Hydrogen in a spherical cavity with a screening cloud: Temple and Lehmann bounds

In atomic units, H = −½∇² − 1/r + 1 − (4/27)r² acts in the 3D continuum region r < 1.5, with ψ = 0 at r = 1.5. The terms after the first two are the potential of a uniform cloud of charge −1 that fills the ball. Enclose E, the lowest level with ℓ = 0. Levels are counted within that sector.

Bounds, including intermediate ones, are rounded outwards (lower ones down, upper ones up). Gaps and percentages come from the printed numbers.

If E < ρ ≤ E₂, the second level, then (H − E)(H − ρ) ≥ 0. That gives Temple's E ≥ ⟨H⟩ − variance/(ρ − ⟨H⟩) whenever ⟨H⟩ < ρ. The terms 1 − (4/27)r² are at least 2/3. Removing the wall at r = 1.5 lowers every level, to the Coulomb level n = 2, so E₂ ≥ −1²/(2·2²) + 2/3 ≥ 0.5416. A share 0.24 of the kinetic energy holds −1/r above its level n = 1, −0.5/0.24. The other 0.76 sees the empty cavity, whose second level exceeds 8.772, so E₂ ≥ 0.76·8.772 − 0.5/0.24 + 2/3 ≥ 5.250. The tangent 1/r ≤ (3/32)/r² + 8/3 turns the empty cavity's Bessel order 1/2 into 1/4. That function's second positive zero exceeds 5.906, so E₂ ≥ 5.906²/4.5 − 8/3 + 2/3 ≥ 5.751. Rounding down, take ρ = 5.7.

Put r = 1.5x and write the radial function as f(x). On 0 < x < 1,
  Hf = [−2x f″ − 4f′ − (6 − 9x + 3x³)f]/(9x).
The measure is x² dx, and f needs f(1) = 0. The first three basis functions are
  f₁ = 1 − x,  Hf₁ = −(2/9)/x + 5/3 − x − (1/3)x² + (1/3)x³
  f₂ = x − x²,  Hf₂ = −(4/9)/x + 2/3 + (5/3)x − x² − (1/3)x³ + (1/3)x⁴
  f₃ = x² − x³,  Hf₃ = −4/3 + 2x + (5/3)x² − x³ − (1/3)x⁴ + (1/3)x⁵
i, j | ⟨fᵢ, fⱼ⟩ | ⟨fᵢ, Hfⱼ⟩ | ⟨Hfᵢ, Hfⱼ⟩
1, 1 | 1/30 | 46/945 | 1207/11340
1, 2 | 1/60 | 223/7560 | 2743/22680
2, 2 | 1/105 | 101/3780 | 2063/10395
1, 3 | 1/105 | 73/3780 | 3461/31185
2, 3 | 1/168 | 79/3780 | 5501/27720
3, 3 | 1/252 | 191/10395 | 384269/1621620

Alone, f₁ has ⟨H⟩ = 92/63 ≈ 1.460 and variance 1.061. Subtracting 1.061/4.24 ≈ 0.250 gives E ≥ 1.210.
The 2×2 secular equation 2268ε² − 21204ε + 24607 = 0 has roots 1.3577 and 7.9916 (rounded up), so E ≤ 1.3577. Lehmann's vector, which maximizes the Temple bound, is near
  f = 2f₁ − f₂ = 2 − 3x + x²,
  Hf = 8/3 − (11/3)x + (1/3)x² + x³ − (1/3)x⁴,
with ⟨H⟩ = 391/288 ≈ 1.3576388889 and variance 4.05531e-5. Subtracting 4.05531e-5/4.34236 ≈ 0.0000093390 gives E ≥ 1.35762954.
The 3×3 secular equation 5346ε³ − 159840ε² + 1073613ε − 1176340 = 0 has roots 1.3577, 7.8228 and 20.719 (rounded up), so E ≤ 1.3577. Lehmann's vector is near
  f = 272f₁ − 137f₂ + f₃ = 272 − 409x + 138x² − x³,
  Hf = (4/9)/x + 1082/3 − (1495/3)x + 48x² + (406/3)x³ − 46x⁴ + (1/3)x⁵,
with ⟨H⟩ ≈ 1.35763890 and variance 3.478e-5. Subtracting 3.478e-5/4.342 ≈ 0.00000801 gives E ≥ 1.35763089.

More polynomials close the gap, which is given relative to Δ = E₂ − E ≈ 6.18:
functions | Ritz upper | Temple with Ritz's vector | Lehmann lower | gap/Δ | seconds
1 | 1.47 | 1.21 | 1.21 | 0.042 | 0.001
2 | 1.3576366 | 1.3576286 | 1.3576299 | 1.1e-6 | 0.002
3 | 1.3576359 | 1.3576270 | 1.3576315 | 7.1e-7 | 0.003
4 | 1.3576354 | 1.3576314 | 1.3576333 | 3.4e-7 | 0.004
6 | 1.357635231946 | 1.357635231874 | 1.357635231914 | 5.2e-12 | 0.008

The lower bound that each floor gives, with three functions (the last is min Hψ/ψ for a polynomial with one node):
floor | ρ | Lehmann
free atom | 0.5416 | no bound
shared kinetic energy | 5.25 | 1.35763080
inverse-square tangent | 5.751 | 1.35763160
local energy | 7.53 | 1.35763373
At ρ = 5.7, raising the lower bound from 1.3576315 to 1.357635231914 closes 85% of the 3-function gap.

The sector's lowest level of H + gr² is concave in g, with slope ⟨r²⟩. Local-energy bounds put it above 1.41133 at g = 0.1, above 1.30342 at g = −0.1 and below 1.35764 at g = 0. The two chords give 0.5369 ≤ ⟨r²⟩ ≤ 0.5422.